Eight particles with gravity: the lowest level of each permutation symmetry

Eight particles of equal mass move in the three-dimensional continuum at zero total momentum, with H = Σpᵢ²/2m + Σv(rᵢⱼ) over 28 pairs and v(r) = −1/r. Units are ħ = m = 1. Functions of their positions are sorted by Young diagrams, from the symmetric [8] to the antisymmetric [1,1,1,1,1,1,1,1]. Bound the bottom E of the spectrum for each diagram with at most four rows. Which orderings follow?

Bounds are rounded outwards (lower ones down, upper ones up). Gaps come from the printed numbers.

Pairs. At zero total momentum H is the sum over pairs of ap² + v with a = 2/8 (Hall–Post), so an even pair is above that operator's lowest even level, and an odd pair above its lowest odd one (0 if there is none). These are at least −1 and −1/4. On average, even pairs outnumber odd ones by the diagram's content, Σ(column − row).
Stars. H is also half the sum, over each choice of a central particle, of the others moving independently around it in ap² + v with a = 1/7 (Lévy-Leblond). They must fill its levels as if each column of the diagram were one kind of fermion. Let Fₙ be the sum of the lowest n states; labels such as 1p count the levels within a partial wave. A column of length n then contributes [(8 − n)Fₙ + nFₙ₋₁]/2. The lowest states are at or above −7/4 (1s) and −7/16 (2s, 1p ×3).
diagram | content | even, odd pairs | pairs: E ≥
[8] | 28 | 28, 0 | −28.00
[7,1] | 20 | 24, 4 | −25.00
[6,2] | 14 | 21, 7 | −22.75
[6,1,1] | 12 | 20, 8 | −22.00
[5,3] | 10 | 19, 9 | −21.25
[5,2,1] | 7 | 17.5, 10.5 | −20.13
[5,1,1,1] | 4 | 16, 12 | −19.00
[4,4] | 8 | 18, 10 | −20.50
[4,3,1] | 4 | 16, 12 | −19.00
[4,2,2] | 2 | 15, 13 | −18.25
[4,2,1,1] | 0 | 14, 14 | −17.50
[3,3,2] | 0 | 14, 14 | −17.50
[3,3,1,1] | −2 | 13, 15 | −16.75
[3,2,2,1] | −4 | 12, 16 | −16.00
[2,2,2,2] | −8 | 10, 18 | −14.50
Stars beat pairs for none of these; for [2,2,2,2] they give 4 F₄ + 4 F₃ ≥ −22.75.

Upper bounds come from one determinant for each column, a product that has exactly that symmetry because the columns fill nested sets of oscillator orbitals, the lowest being exp(−r²/2s), filled in the order x, y, z, xx, xy, xz, yy, …. With Q quanta, their internal kinetic energy is (Q + 10.5)/2s, and their potential energy is a sum of Talmi integrals Iₖ, the means of v in the densities r²ᵏ exp(−r²/2s). As v is concave in r², any tangent α + λr² lies above it, and that solvable problem bounds E from the same side (envelope theory). The gap to the best lower bound is relative to the size of the lower bound.
diagram | Q | ⟨V⟩ | s | E ≤ | envelope: E ≤ | gap
[8] | 0 | 28I₀ | 0.221 | −23.76 | −12.44 | 15%
[7,1] | 1 | 24I₀ + 4I₁ | 0.292 | −19.68 | −10.37 | 21%
[6,2] | 2 | (83/4)I₀ + (13/2)I₁ + (3/4)I₂ | 0.378 | −16.53 | −8.78 | 27%
[6,1,1] | 2 | 20I₀ + 8I₁ | 0.382 | −16.34 | −8.78 | 26%
[5,3] | 3 | (73/4)I₀ + (15/2)I₁ + (9/4)I₂ | 0.479 | −14.09 | −7.52 | 34%
[5,2,1] | 3 | 17I₀ + 10I₁ + I₂ | 0.489 | −13.80 | −7.52 | 31%
[5,1,1,1] | 3 | 16I₀ + 12I₁ | 0.497 | −13.58 | −7.52 | 29%
[4,4] | 4 | (33/2)I₀ + 7I₁ + (9/2)I₂ | 0.595 | −12.19 | −6.52 | 41%
[4,3,1] | 4 | (59/4)I₀ + (21/2)I₁ + (11/4)I₂ | 0.613 | −11.83 | −6.52 | 38%
[4,2,2] | 4 | 14I₀ + 12I₁ + 2I₂ | 0.621 | −11.68 | −6.52 | 36%
[4,2,1,1] | 4 | (53/4)I₀ + (27/2)I₁ + (5/4)I₂ | 0.629 | −11.52 | −6.52 | 34%
[3,3,2] | 5 | 12I₀ + 12I₁ + 4I₂ | 0.77 | −10.06 | −5.71 | 43%
[3,3,1,1] | 5 | (45/4)I₀ + (27/2)I₁ + (13/4)I₂ | 0.781 | −9.92 | −5.71 | 41%
[3,2,2,1] | 5 | (21/2)I₀ + 15I₁ + (5/2)I₂ | 0.792 | −9.78 | −5.71 | 39%
[2,2,2,2] | 6 | (31/4)I₀ + (33/2)I₁ + (15/4)I₂ | 0.993 | −8.30 | −5.03 | 43%

What follows. The bounds order 25 of the 105 pairs of diagrams, through chains of these steps: [8] is below [6,2], [6,1,1], [5,3], [5,2,1], [5,1,1,1], [4,4], [4,3,1], [4,2,2], [4,2,1,1], [3,3,2] and [3,3,1,1]; [7,1] is below [5,1,1,1], [4,3,1], [4,2,2], [4,2,1,1], [3,3,2], [3,3,1,1], [3,2,2,1] and [2,2,2,2]; [6,2] and [6,1,1] are below [3,2,2,1] and [2,2,2,2].